A donor in a parabolic wire and a transverse magnetic field

The confinement has ω_x = 0.25 and ω_z = 0.25, and B = 1 lies along z. In effective atomic units and without spin, H = ½(p + A)² + 0.03125x² + 0.03125z² − 1/r, with A = (0, x, 0). Enclose E, the lowest level with odd parity under (x, y) → (−x, −y) and even parity under z → −z, in the 3D continuum.

Bounds, including intermediate ones, are rounded outwards (lower ones down, upper ones up). Gaps and percentages come from the printed numbers.

Expanded, H = H₀ − 1/r with H₀ = ½p² + 0.53125x² + 0.03125z² + x p_y. Its normal modes have Ω⁴ − 1.0625Ω² = 0, or Ω = 0 and 1.0308; Ω = 0.25 along z. So its spectrum in the sector starts at E₀ ≈ 0.6404.

By the diamagnetic inequality, 0.425(p + A)² − 1/r ≥ −0.5/0.85. The rest of H is at least 0.1376, so E ≥ −0.4507. Giving 0.027p² to the attraction puts its level n = 2 at −0.125/0.054. Then H₀ − 0.027p² has Ω⁴ − 1.00513Ω² = 0, or Ω = 0 and 1.0026; Ω = 0.24316 along z, so it's at least 0.6228. Together, E ≥ −1.6921. From above, the trial function r e^(−λr) with nℓ, m = 2p, −1 has ⟨H⟩ = 0.5λ² − 0.5λ − 0.5 + (105/64)/λ², and λ = 1.5 gives E ≤ 0.6042.

To prove E ≥ ε, show that H − ε has no negative eigenvalue. For a share t of the kinetic energy, write H − ε = [t(p² + λ²)/2 − 1/r] + W. The bracket is diagonal in the Sturmians, which are Coulomb functions with the common exponent λ and ⟨1/r⟩ = 1. Its entries are tλn − 1, with n = radial nodes + ℓ + 1, so only the first few are negative. If W ≥ 0, then W ≥ WP(PWP)⁻¹PW for any projector P (Aronszajn), and with P on a few Sturmians that leaves a finite matrix.

Now P takes all Sturmians with n ≤ N. The upper bound is Rayleigh–Ritz's in the same shells, with its own λ, and both are checked in interval arithmetic.
N | functions | λ | t | lower | upper | gap/binding | seconds, given λ
2 | 2 | 7 | 0.052 | −0.66 | 0.48 | 2.2 | 0.04
3 | 4 | 5.5 | 0.054 | −0.20 | 0.37 | 1.1 | 0.02
4 | 10 | 5.5 | 0.046 | −0.08 | 0.24 | 0.63 | 0.03
6 | 28 | 5.5 | 0.038 | 0.053 | 0.160 | 0.21 | 0.03
8 | 60 | 5.5 | 0.0345 | 0.105 | 0.1404 | 0.070 | 0.08
11 | 140 | 5.5 | 0.0333 | 0.1239 | 0.1342 | 0.020 | 0.2
15 | 336 | 4 | 0.054 | 0.13259 | 0.13336 | 0.0015 | 0.7
17 | 480 | 4 | 0.054 | 0.13316 | 0.13333 | 3.4e-4 | 0.9
With E₀ ≈ 0.640388, the binding energy obeys 0.50705 ≤ E₀ − E ≤ 0.50723, and relative gaps use its lower end. The earlier lower bounds fall short of the best upper one by 115% (diamagnetic inequality) and 360% (shared kinetic energy). For a host like CdTe (mass 0.1, permittivity 10) the energy unit is 27.2 meV, so this level lies about 13.8 meV below E₀ at 23.5 T.

Keeping only the lowest angular momenta, at N = 11 and the same λ, with t searched afresh:
max ℓ | its weight in ψ at N = 17 (uncertified) | lower | upper
1 | 0.8441 | −0.09 | 0.31
3 | 0.1358 | 0.111 | 0.167
5 | 0.0175 | 0.122 | 0.1407
7 | 0.0023 | 0.1238 | 0.1353

The best Ritz function's moments (uncertified), with the first trial's in brackets, are ⟨1/r⟩ ≈ 0.592 (0.750), ⟨x²⟩ ≈ 1.28 (1.33), ⟨y²⟩ ≈ 1.88 (1.33), ⟨z²⟩ ≈ 1.20 (0.667) and ⟨L_z⟩ ≈ −0.732 (−1.00).

Other levels, bounded the same way:
sector | level | lower | upper | level − E ≥ | ≤
even m, even in z | 1 | −0.29391 | −0.29385 | −0.42724 | −0.42701
even m, odd in z | 1 | 0.42637 | 0.42657 | 0.29304 | 0.29341
odd m, odd in z | 1 | 0.5397 | 0.5416 | 0.4063 | 0.4085

Varying a factor on the confining frequencies:
factor | E₀ | binding at least | at most
0.7 | 0.5951 | 0.5038 | 0.5089
1 | 0.6404 | 0.50705 | 0.50723
1.4 | 0.7047 | 0.50317 | 0.50342